Magnetization steps of spins 3/2 on a polyhedron of 10 triangles and 3 quadrilaterals

All 10 sites have spin s = 3/2. H = Σ J Sᵢ·Sⱼ over 21 bonds:
J = 1 on the path 1–2–…–10, 1–4, 1–8, 2–9, 3–10, 4–6, 4–8, 4–10, 5–7, 5–8, 6–10, 7–10, 8–10
Bound the lowest energy E(S) of each total spin. With M the total Sᶻ, which M are provably the ground state's in H − hM?

Bounds on E(S) are rounded outwards (lower ones down, upper ones up), and the largest ε is rounded up. Gaps, steps and percentages come from the printed numbers.

The polarized state has E(15) = 21×2.25 = 47.25. A magnon Σ uᵢS⁻ᵢ lowers this by ε if εuᵢ = Σⱼ J sⱼ(uᵢ − uⱼ). Here Σⱼ J sⱼ is 4.5 on {1,2,3,9}, 9 on {4,8,10} and 6 on {5,6,7}, which leads to ε(ε − 6)(ε² − 12ε + 45/2)(ε³ − (45/2)ε² + (621/4)ε − 2619/8)² = 0. The largest ε is the top root of ε³ − (45/2)ε² + (621/4)ε − 2619/8, just under 11.4026 (2-fold). With each spin split into 2s spins 1/2, magnons are bosons whose hard cores and SᶻSᶻ repulsion (J > 0) only raise the energy, so E(15 − k) ≥ 47.25 − 11.4026k, and ε is the saturation field.

For S = 4, split H − 3M into solvable pieces, whose minima add up to a lower bound. S(A) sums the spins on the sites A, and a ⊗ b → c gives the sizes of two spins and of their sum. M′ is a piece's own M:
  0.3 S₂·S(1,3) − 0.75M′ is least at 3/2 ⊗ 3 → 3/2: 0.3×(−6) − 0.75×(3/2) = −2.925; likewise S₂·S(1,9) and S₂·S(3,9)
  0.4 S₂·S(1,3,9) − 0.75M′ is least at 3/2 ⊗ 9/2 → 3: 0.4×(−8.25) − 0.75×3 = −5.55
  0.5 S(1,4,8)² − 0.75M′ is least at spin 1/2: 0.5×0.75 − 0.75×(1/2) = 0; likewise S(3,4,10)² and S(8,9,10)²
  0.5 S(4,5,6)² − 1.5M′ is least at spin 1/2: 0.5×0.75 − 1.5×(1/2) = −0.375; likewise S(5,7,8)² and S(6,7,10)²
Bonds in several pieces get their full J: 0.4 + 2×0.3 = 1 on 1–2 (and bonds equivalent by symmetry). The pieces' fields total 4×0.75 = 3 on 1, 2, 3, 9; 1.5 + 2×0.75 = 3 on 4, 8, 10; 2×1.5 = 3 on 5, 6, 7. Subtract the squares' s(s+1) terms, 33.75. The sum is −3×2.925 − 5.55 − 3×0.375 − 33.75 = −49.2, so at M = S, E(S) ≥ −49.2 + 3S.

A moment bound minimizes ⟨H⟩ requiring only ⟨O†O⟩ ≥ 0 for spin polynomials O of a given degree (at degree 3, scalars and vectors on connected sites), and that S² acts as S(S+1) in the moments used. From degree 2 it also uses two facts about a sector's lowest state: ⟨[H, Sᵢ·Sⱼ×Sₖ]⟩ = 0, and ⟨[O, [H, O]]⟩ ≥ 0 for O = Σ c Sᵢ·Sⱼ. At S = 4 the sizes are 12 (<0.1 s), 216 (0.2 s) and 1734 (4 s) moments. Certified bounds on E(S), with the pieces retuned for each S:
S | multiplets | magnons ≥ | pieces ≥ | degree 1 ≥ | degree 2 ≥ | degree 3 ≥ | trial ≤
14 | 9 | 35.847 | 34.387 | 19.599 | 35.772 | 35.847 | 35.848
13 | 45 | 24.444 | 22.211 | 10.585 | 25.343 | 25.478 | 25.504
12 | 165 | 13.042 | 11.219 | 2.388 | 15.959 | 16.149 | 16.210
11 | 485 | 1.639 | 2.133 | −5.124 | 7.606 | 7.849 | 7.973
10 | 1197 | −9.763 | −6.138 | −11.964 | 0.183 | 0.507 | 0.723
9 | 2553 | −21.166 | −13.160 | −18.142 | −6.434 | −6.023 | −5.719
8 | 4785 | −32.569 | −19.248 | −23.669 | −12.304 | −11.829 | −11.395
7 | 7965 | −43.971 | −24.465 | −28.555 | −17.461 | −16.942 | −16.485
6 | 11,845 | −55.374 | −29.465 | −32.811 | −21.925 | −21.382 | −20.864
5 | 15,753 | −66.776 | −33.917 | −36.444 | −25.706 | −25.153 | −24.638
4 | 18,657 | −78.179 | −37.200 | −39.459 | −28.809 | −28.249 | −27.754
3 | 19,425 | −89.582 | −39.750 | −41.584 | −31.175 | −30.586 | −30.235
2 | 17,225 | −100.984 | −39.750 | −42.627 | −32.601 | −31.964 | −31.602
1 | 11,925 | −112.387 | −39.750 | −42.606 | −32.963 | −32.290 | −31.919
0 | 4269 | −123.789 | −39.750 | −40.993 | −32.283 | −31.565 | −31.265

Relative to the spectrum's width, about 47.25 + 31.919 = 79.169, the worst gaps to the trial energies are 117% for magnons (at S = 0), 12% for pieces (at S = 3), 21% for degree 1 (at S = 14), 1.3% for degree 2 (at S = 5) and 0.65% for degree 3 (at S = 6).

M = S is lowest wherever its trial energy − hS is below the lower bound − hS′ of every other spin S′. That proves these steps below saturation:
  M = 2 between h = −31.602 + 32.29 = 0.688 and −30.586 + 31.602 = 1.016
  M = 3 between h = −30.235 + 31.964 = 1.729 and −28.249 + 30.235 = 1.986
  M = 9 between h = −5.719 + 11.829 = 6.11 and 0.507 + 5.719 = 6.226
  M = 10 between h = 0.723 + 6.023 = 6.746 and 7.849 − 0.723 = 7.126
  M = 11 between h = 7.973 − 0.507 = 7.466 and 16.149 − 7.973 = 8.176
  M = 12 between h = 16.21 − 7.849 = 8.361 and 25.478 − 16.21 = 9.268
  M = 13 between h = 25.504 − 16.149 = 9.355 and 35.847 − 25.504 = 10.343
  M = 14 between h = 35.848 − 25.478 = 10.37 and 47.25 − 35.848 = 11.402
The widest of these, at 14/15 of the full M, spans 9.1% of the saturation field. With the upper and lower bounds swapped, the same test shows that S = 0 is never lowest at any h ≥ 0. The table leaves M = 1, 4, 5, 6, 7 and 8 undecided.